The anatomy of a DQG certificate for H₃SiNH₂, (10e, 10o)

The model geometry is Cs, with these bond lengths in Å: Si–N 1.73; N–H1, N–H2 1.01; Si–H3, Si–H4 1.49; Si–H5 1.50. Angles: H5–Si–N 116°, H3–Si–N 108°, H1–N–Si 121°. Dihedrals: H5–Si–N–H1 75°, H3–Si–N–H1 −45°, H4–Si–N–H1 −165°. H is the Coulomb Hamiltonian of 10 electrons in the 10 natural orbitals of a ¹A′ CASSCF/cc-pVDZ solution, with 8 inner orbitals (7 a′, 1 a″) kept full. This finite model is defined by its integrals in double precision, and its lower bounds say nothing about the continuum.

Orbitals (Cs labels; main atomic weights):
1 (a′): σ(Si–H); Si 3s 36%, H3/H4 1s 30%, H5 1s 16%
2 (a′): σ(N–H); N 2p 39%, H1/H2 1s 33%
3 (a″): σ(N–H, Si–H); N 2p 43%, H1/H2 1s 25%, Si 3p 16%
4 (a″): σ(N–H, Si–H); H3/H4 1s 44%, Si 3p 24%, N 2p 17%
5 (a′): σ(Si–H5); H5 1s 37%, Si 3p 31%, H3/H4 1s 24%
6 (a′): σ*(Si–H); Si 3s 42%, H3/H4 1s 30%
7 (a′): σ*(N–H); H1/H2 1s 55%, N 2s 19%
8 (a″): σ*(N–H); H1/H2 1s 58%, N 2p 35%
9 (a″): σ*(Si–H3, Si–H4); Si 3p 52%, H3/H4 1s 39%
10 (a′): σ*(Si–H5); Si 3p 49%, H5 1s 23%, non-valence 12%

The determinant Φ with occupations |2222200000⟩ lies at −346.3043 hartree. E is H's lowest singlet eigenvalue, in millihartree (mEh) from there, and −E will be called the correlation energy. Which spin and symmetry blocks of the D, Q and G conditions carry the lower bound, and which squares hold its slack?

Energy bounds are rounded outwards (lower ones down, upper ones up). The gaps and percentages that follow come from the printed numbers, except the channels' shares in Φ and Ψ, which are rounded to add up to 100%.

⟨H⟩ is linear in the one- and two-electron density matrices (the moments), so its minimum under conditions that every state obeys is a lower bound, here certified in interval arithmetic. The minimizing moments are called the optimum. With annihilators a, occupations n = a†a and their total N, ⟨B†B⟩ ≥ 0 for any linear combination B of monomials aa (D), a†a† (Q) or a†a (G). The moments are spin-invariant, and obey the sum rules ⟨X(N − 10)⟩ = ⟨XS_z⟩ = 0 for X = 1 or a†a. So the 10 electrons form 15 singlet and 30 triplet pairs, as do the 10 holes. The singlet operators are P(p,q) = (a_p↑a_q↓ + a_q↑a_p↓)/√2, P(p,p) = a_p↑a_p↓ and C(p,q) = (a†_p↑a_q↑ + a†_p↓a_q↓)/√2, and the triplets are represented by R(p,q) = a_p↑a_q↑ and M(p,q) = a†_p↑a_q↓. Each condition thus splits into a singlet and a triplet channel, which are matrices with a row for each operator.

Full CI (9,772 ¹A′ functions) gives a state Ψ with the leading weights |2222200000⟩ 0.954, |2112201100⟩ 0.0044, |1222110001⟩ 0.0038, |2022202000⟩ 0.0033, |1221210010⟩ 0.0026, |2222020000⟩ 0.0023 and occupations 1.986, 1.983, 1.981, 1.978, 1.978, 0.026, 0.019, 0.018, 0.016, 0.015. Ψ proves E ≤ −81.32 and is numerically exact, so a lower bound's gap to that is its own slack. DQG gives E ≥ −87.13 in 1.6 s, a gap of 5.81 mEh, or 7.1% of the correlation energy.

The multipliers found write H − L = Σ w B†B, with L the bound and w ≥ 0 in mEh, up to the sum rules and the spin average. So in Φ the squares add up to −L = 87.13 mEh. These are the largest, with the leading terms of each normalized B (all such details are uncertified).
block | terms of B that annihilate Φ | its other terms | w | ⟨B†B⟩ in Φ | product
G singlet A′ | 0.59 C(2,7) − 0.50 C(3,8) − 0.34 C(4,8) + … | 0.16 C(2,2) − 0.11 C(5,5) − 0.10 C(1,1) + 0.09 C(3,3) + 0.08 C(7,2) + … | 1088 | 0.015 | 16.3
G singlet A′ | 0.37 C(7,7) − 0.34 C(2,7) + 0.31 C(8,8) + … | 0.29 C(2,2) − 0.20 C(5,5) − 0.18 C(1,1) + 0.16 C(3,3) − 0.07 C(4,4) + … | 1911 | 0.0045 | 8.60
G singlet A′ | 0.57 C(5,10) − 0.50 C(1,6) − 0.49 C(4,9) + … | −0.08 C(6,1) + 0.06 C(10,5) − 0.05 C(9,4) + 0.04 C(4,4) + 0.04 C(9,3) + … | 486 | 0.014 | 6.80
G triplet A′ | 0.59 M(2,7) − 0.46 M(3,8) − 0.33 M(4,8) + … | −0.06 M(7,2) + 0.05 M(8,3) + 0.04 M(8,4) + 0.02 M(9,3) + 0.02 M(7,1) + … | 730 | 0.0088 | 6.42
That is 44% of the sum.

In Ψ they add up to the gap, and the bound would be exact if every B annihilated Ψ. These are the largest there.
block | terms of B that annihilate Φ | its other terms | w | ⟨B†B⟩ in Ψ | product
G singlet A″ | 0.54 C(9,10) − 0.50 C(10,9) + 0.31 C(5,9) + … | −0.01 C(10,4) − 0.01 C(9,5) | 124 | 0.0050 | 0.620
G singlet A″ | 0.62 C(8,7) − 0.53 C(3,2) − 0.27 C(7,8) + … | none above 0.01 | 135 | 0.0022 | 0.297
G singlet A″ | 0.48 C(6,9) + 0.37 C(1,4) + 0.28 C(9,6) + … | −0.02 C(6,4) + 0.02 C(9,5) − 0.01 C(10,4) + 0.01 C(6,3) + … | 836 | 0.00028 | 0.234
G singlet A″ | 0.45 C(3,7) − 0.45 C(2,8) + 0.42 C(7,8) + … | −0.02 C(8,2) + 0.02 C(7,3) + 0.02 C(7,4) + … | 788 | 0.00028 | 0.221
That is 24% of the sum.

Each channel's share of those two sums, over all its squares before rounding, and the bound without it:
channel | rows | in Φ | in Ψ | E ≥ without it | factor on the gap
D singlet | 55 | 12% | 10% | −88.77 | ×1.28
D triplet | 45 | < 1% | 2% | −87.20 | ×1.01
Q singlet | 55 | 13% | 12% | −89.04 | ×1.33
Q triplet | 45 | < 1% | 2% | −87.22 | ×1.02
G singlet | 100 | 48% | 51% | −227.8 | ×25.2
G triplet | 100 | 27% | 23% | −97.77 | ×2.83

Without the G singlet, the optimum violates G, for example on orbitals 1 [σ(Si–H)], 3 [σ(N–H, Si–H)], 5 [σ(Si–H5)], 6 [σ*(Si–H)], 8 [σ*(N–H)] and 10 [σ*(Si–H5)]. Take B₁ = a†₆↑a₁↑, B₂ = a†₃↑a₈↑ and B₃ = a†₅↑a₁₀↑.
rounded mean of | Ψ | optimum
B₁†B₁ = n₁↑(1−n₆↑) = n₁↑ − n₁↑n₆↑ | 0.984 | 0.951
B₂†B₂ = (1−n₃↑)n₈↑ = n₈↑ − n₃↑n₈↑ | 0.005 | 0.050
B₃†B₃ = (1−n₅↑)n₁₀↑ = n₁₀↑ − n₅↑n₁₀↑ | 0.004 | 0.043
B₁†B₂ = a†₁↑a₆↑a†₃↑a₈↑ = a†₁↑a†₃↑a₈↑a₆↑ | −0.003 | −0.149
B₁†B₃ = a†₁↑a₆↑a†₅↑a₁₀↑ = a†₁↑a†₅↑a₁₀↑a₆↑ | 0.004 | 0.177
B₂†B₃ = a†₈↑a₃↑a†₅↑a₁₀↑ = −a†₅↑a†₈↑a₁₀↑a₃↑ | −0.001 | 0.024
For B = B₁ + 3B₂ − 3B₃, the last column gives ⟨B†B⟩ = 0.951 + 9×0.050 + 9×0.043 − 6×0.149 − 6×0.177 − 18×0.024 = −0.600, against 1.041 in Ψ.

Without the G triplet, the optimum violates G, for example on orbitals 6 [σ*(Si–H)] and 10 [σ*(Si–H5)]. Take B₁ = a†₆↑a₆↓ and B₂ = a†₁₀↑a₁₀↓.
rounded mean of | Ψ | optimum
B₁†B₁ = (1−n₆↑)n₆↓ = n₆↓ − n₆↑n₆↓ | 0.0067 | 0.0010
B₂†B₂ = (1−n₁₀↑)n₁₀↓ = n₁₀↓ − n₁₀↑n₁₀↓ | 0.0044 | −0.0011
B₁†B₂ = a†₆↓a₆↑a†₁₀↑a₁₀↓ = a†₆↓a†₁₀↑a₁₀↓a₆↑ | −0.0033 | −0.0036
The last column's −0.0011 for B₂ is already impossible, and the cross term makes it worse. For B = B₁ + B₂, ⟨B†B⟩ = 0.0010 − 0.0011 − 2×0.0036 = −0.0073, against 0.0045 in Ψ.

Without the Q singlet, the optimum violates Q, for example on orbitals 2 [σ(N–H)], 5 [σ(Si–H5)], 7 [σ*(N–H)] and 10 [σ*(Si–H5)]. Take B₁ = a†₇↑a†₇↓, B₂ = a†₅↑a†₁₀↓ and B₃ = a†₂↑a†₂↓.
rounded mean of | Ψ | optimum
B₁†B₁ = (1−n₇↑)(1−n₇↓) = 1 − n₇↑ − n₇↓ + n₇↑n₇↓ | 0.9866 | 0.9888
B₂†B₂ = (1−n₅↑)(1−n₁₀↓) = 1 − n₅↑ − n₁₀↓ + n₅↑n₁₀↓ | 0.0068 | 0.0053
B₃†B₃ = (1−n₂↑)(1−n₂↓) = 1 − n₂↑ − n₂↓ + n₂↑n₂↓ | 0.0039 | 0.0044
B₁†B₂ = a₇↓a₇↑a†₅↑a†₁₀↓ = a†₅↑a†₁₀↓a₇↓a₇↑ | 0.0000 | −0.0003
B₁†B₃ = a₇↓a₇↑a†₂↑a†₂↓ = a†₂↑a†₂↓a₇↓a₇↑ | −0.0582 | −0.0699
B₂†B₃ = a₁₀↓a₅↑a†₂↑a†₂↓ = a†₂↑a†₂↓a₁₀↓a₅↑ | 0.0000 | 0.0037
For B = B₁ − 5B₂ + 10B₃, the last column gives ⟨B†B⟩ = 0.9888 + 25×0.0053 + 100×0.0044 + 10×0.0003 − 20×0.0699 − 100×0.0037 = −0.2037, against 0.3826 in Ψ.

Without the D singlet, the optimum violates D, for example on orbitals 1 [σ(Si–H)], 9 [σ*(Si–H3, Si–H4)] and 10 [σ*(Si–H5)]. Take B₁ = a₁↓a₁↑, B₂ = a₉↓a₉↑ and B₃ = a₁₀↓a₁₀↑.
rounded mean of | Ψ | optimum
B₁†B₁ = n₁↑n₁↓ | 0.9880 | 0.9900
B₂†B₂ = n₉↑n₉↓ | 0.0036 | 0.0049
B₃†B₃ = n₁₀↑n₁₀↓ | 0.0033 | 0.0043
B₁†B₂ = a†₁↑a†₁↓a₉↓a₉↑ | −0.0195 | −0.0550
B₁†B₃ = a†₁↑a†₁↓a₁₀↓a₁₀↑ | −0.0206 | −0.0579
B₂†B₃ = a†₉↑a†₉↓a₁₀↓a₁₀↑ | 0.0017 | −0.0013
For B = B₁ + 6B₂ + 7B₃, the last column gives ⟨B†B⟩ = 0.9900 + 36×0.0049 + 49×0.0043 − 12×0.0550 − 14×0.0579 − 84×0.0013 = −0.2027, against 0.8997 in Ψ.

Dropping a single symmetry block of G gives these lower bounds, and factors on the gap.
symmetry | rows | singlet | triplet
A′ | 52 | −224.9 (×24.7) | −97.25 (×2.74)
A″ | 48 | −99.95 (×3.21) | −88.59 (×1.25)